Bounds on the spin states of a dimer of corner-sharing t₂g ions with seven electrons

The cluster has six orbitals and seven electrons, with model parameters in eV:
- ion A: orbitals xz, yz and xy at ε = 0; U = 2, J = 0.3
- ion B: orbitals xz, yz and xy at ε = −0.5; U = 2, J = 0.3
Each atom has Σ εᵢnᵢ + U Σ nᵢ↑nᵢ↓, plus Kanamori's (U − 5J/2)nᵢnⱼ − 2J Sᵢ·Sⱼ + J(c†ᵢ↑c†ᵢ↓cⱼ↓cⱼ↑ + h.c.) for each pair of its orbitals. The hopping −t Σσ (c†ᵢσ cⱼσ + h.c.) has t = 0.5 for A(xz)–B(xz) and A(yz)–B(yz).

E(S) is this finite model's lowest energy with total spin S, measured from 9.4 eV, the rounded minimum without hopping. Which spin is lowest, and how much of the Hilbert space does a proof need?

Bounds are rounded outwards (lower ones down, upper ones up). Unless stated otherwise, differences and percentages come from the printed numbers.

Write n(s) for an atom with n electrons and spin s. The atomic multiplets used below are
- A: 2(1) at 1.1; 3(3/2) at 3.3; 3(1/2) at 4.2 and 4.8; 4(1) at 8.1; 4(0) at 8.7; 5(1/2) at 14
- B: 2(1) at 0.1; 3(3/2) at 1.8; 3(1/2) at 2.7 and 3.3; 4(1) at 6.1; 4(0) at 6.7; 5(1/2) at 11.5

Sort the states of spin S into classes by the multiplet on each atom. If a state's parts have lengths xₖ, then ⟨H⟩ ≥ Σ fₖxₖ² − 2Σ τₖₗxₖxₗ, where fₖ is class k's atomic energy and τₖₗ, for l < k, is the norm of the hopping between two classes. So this comparison matrix's lowest eigenvalue bounds E(S) from below. H also conserves the parity of the electron count in each of {A(xz), B(xz)}, {A(yz), B(yz)}, A(xy) and B(xy), so each parity sector can have its own matrix, and E(S) is at least the least of their bounds. Numerically a lowest state lies in (even, even, odd, even) for S = 1/2, (even, odd, odd, odd) for S = 3/2 and (odd, even, odd, odd) for S = 5/2. There the matrix has 15 classes for S = 1/2, 10 classes for S = 3/2 and two classes for S = 5/2, of which the table lists the main ones.

class | A B | f | τ to earlier rows, S = 1/2 | τ to earlier rows, S = 3/2 | τ to earlier rows, S = 5/2 | x² at the bound, S = 1/2 | true weight
1 | 3(3/2) 4(1) | 0 | – | – | – | 0.564 | 0.700
2 | 4(1) 3(3/2) | 0.5 | no such state | 0.333 to 1 | 0.500 to 1 | – | –
3 | 3(3/2) 4(0) | 0.6 | no such state | – | no such state | – | –
4 | 3(1/2) 4(1) | 0.9 | – | 0.493 to 2 | no such state | 0.041 | 0.014
5 | 4(0) 3(3/2) | 1.1 | no such state | 0.559 to 4 | no such state | – | –
6 | 4(1) 3(1/2) | 1.4 | 0.577 to 1, 0.177 to 4 | 0.493 to 1, 0.559 to 3, 0.500 to 4 | no such state | 0.122 | 0.109
7 | 3(1/2) 4(0) | 1.5 | 0.559 to 6 | no such state | no such state | 0.066 | 0.042
8 | 3(1/2) 4(1) | 1.5 | no such state | 0.323 to 2, 0.250 to 5, 0.382 to 6 | no such state | – | –
9 | 4(0) 3(1/2) | 2 | 0.530 to 4, 0.433 to 7 | no such state | no such state | 0.012 | 0.004
10 | 4(1) 3(1/2) | 2 | 0.577 to 1, 0.177 to 4, 0.433 to 7 | 0.323 to 1, 0.250 to 3, 0.382 to 4, 0.250 to 8 | no such state | 0.077 | 0.059
11 | 3(1/2) 4(0) | 2.1 | 0.530 to 6, 0.306 to 9, 0.306 to 10 | no such state | no such state | 0.024 | 0.006
12 | 4(0) 3(1/2) | 2.6 | 0.530 to 4, 0.323 to 7, 0.177 to 11 | no such state | no such state | 0.008 | 0.002
13 | 2(1) 5(1/2) | 3.2 | 0.816 to 1, 0.250 to 4, 0.612 to 7, 0.433 to 11 | 0.456 to 1, 0.354 to 3, 0.540 to 4, 0.354 to 8 | no such state | 0.060 | 0.054
14 | 5(1/2) 2(1) | 4.7 | no such state | 0.456 to 2, 0.354 to 5, 0.540 to 6, 0.354 to 10 | no such state | – | –
the rest | … | … | … | … | … | 0.026 | 0.010

With their entries unrounded, the whole matrices' lowest eigenvalues are at least −0.749, −0.716 and −0.310. Next, keep all states below a cut in f. Alone they give an upper bound. Keeping their coupling to the rest, whose own block is replaced by floors from its comparison matrix, gives a lower bound. For S = 1/2 the cuts keep 21, 144, 201 and 207 of 210 states. The last row is a verified diagonalization, and the others took 0.4 s in all.

method | E(1/2) | E(3/2) | E(5/2)
classes by charge alone | ≥ −1.307 | ≥ −0.944 | ≥ −0.310
classes by multiplet | ≥ −1.098 | ≥ −0.934 | ≥ −0.310
classes by multiplet and parity | ≥ −0.749 | ≥ −0.716 | ≥ −0.310
cut at 1 eV | [−0.749, −0.117] | [−0.553, −0.220] | [−0.310, −0.309]
cut at 3 eV | [−0.665, −0.380] | [−0.515, −0.390] | [−0.310, −0.309]
cut at 6 eV | [−0.622, −0.611] | [−0.515, −0.514] | [−0.310, −0.309]
cut at 10 eV | [−0.622, −0.621] | [−0.515, −0.514] | [−0.310, −0.309]
all states | [−0.6219, −0.6218] | [−0.5149, −0.5148] | [−0.3091, −0.3090]

For S = 1/2 the multiplet bound in the sector shown misses the last row's upper end by 0.1272 eV, or 20% of |E(1/2)|, which measures the gain from hopping. Making the true state's couplings between classes all negative accounts for 15% of the unrounded slack; that part is interference around loops of classes. The ground state is a doublet, and the quartet is 106.9 to 107.1 meV higher. Given its upper bound, the rows down to the cut at 1 eV already exclude the other spins shown. Successive intervals from S = 1/2 are in the ratio 1 : 1.92, where a Heisenberg coupling gives 1 : 5/3 and pure double exchange gives equal ones.

With every hopping scaled, the bound by multiplet and parity and a numerical eigenvector give these brackets.

factor | E(1/2) | E(3/2) | E(5/2) | width/|E(1/2)|
0.25 | [−0.03907, −0.03847] | [−0.0340, −0.0321] | [−0.02951, −0.02950] | 1.6%
0.5 | [−0.1652, −0.1553] | [−0.156, −0.129] | [−0.10356, −0.10355] | 6.4%
1.5 | [−1.671, −1.325] | [−1.477, −1.077] | [−0.54057, −0.54056] | 26%
2 | [−2.721, −2.153] | [−2.299, −1.721] | [−0.78078, −0.78077] | 26%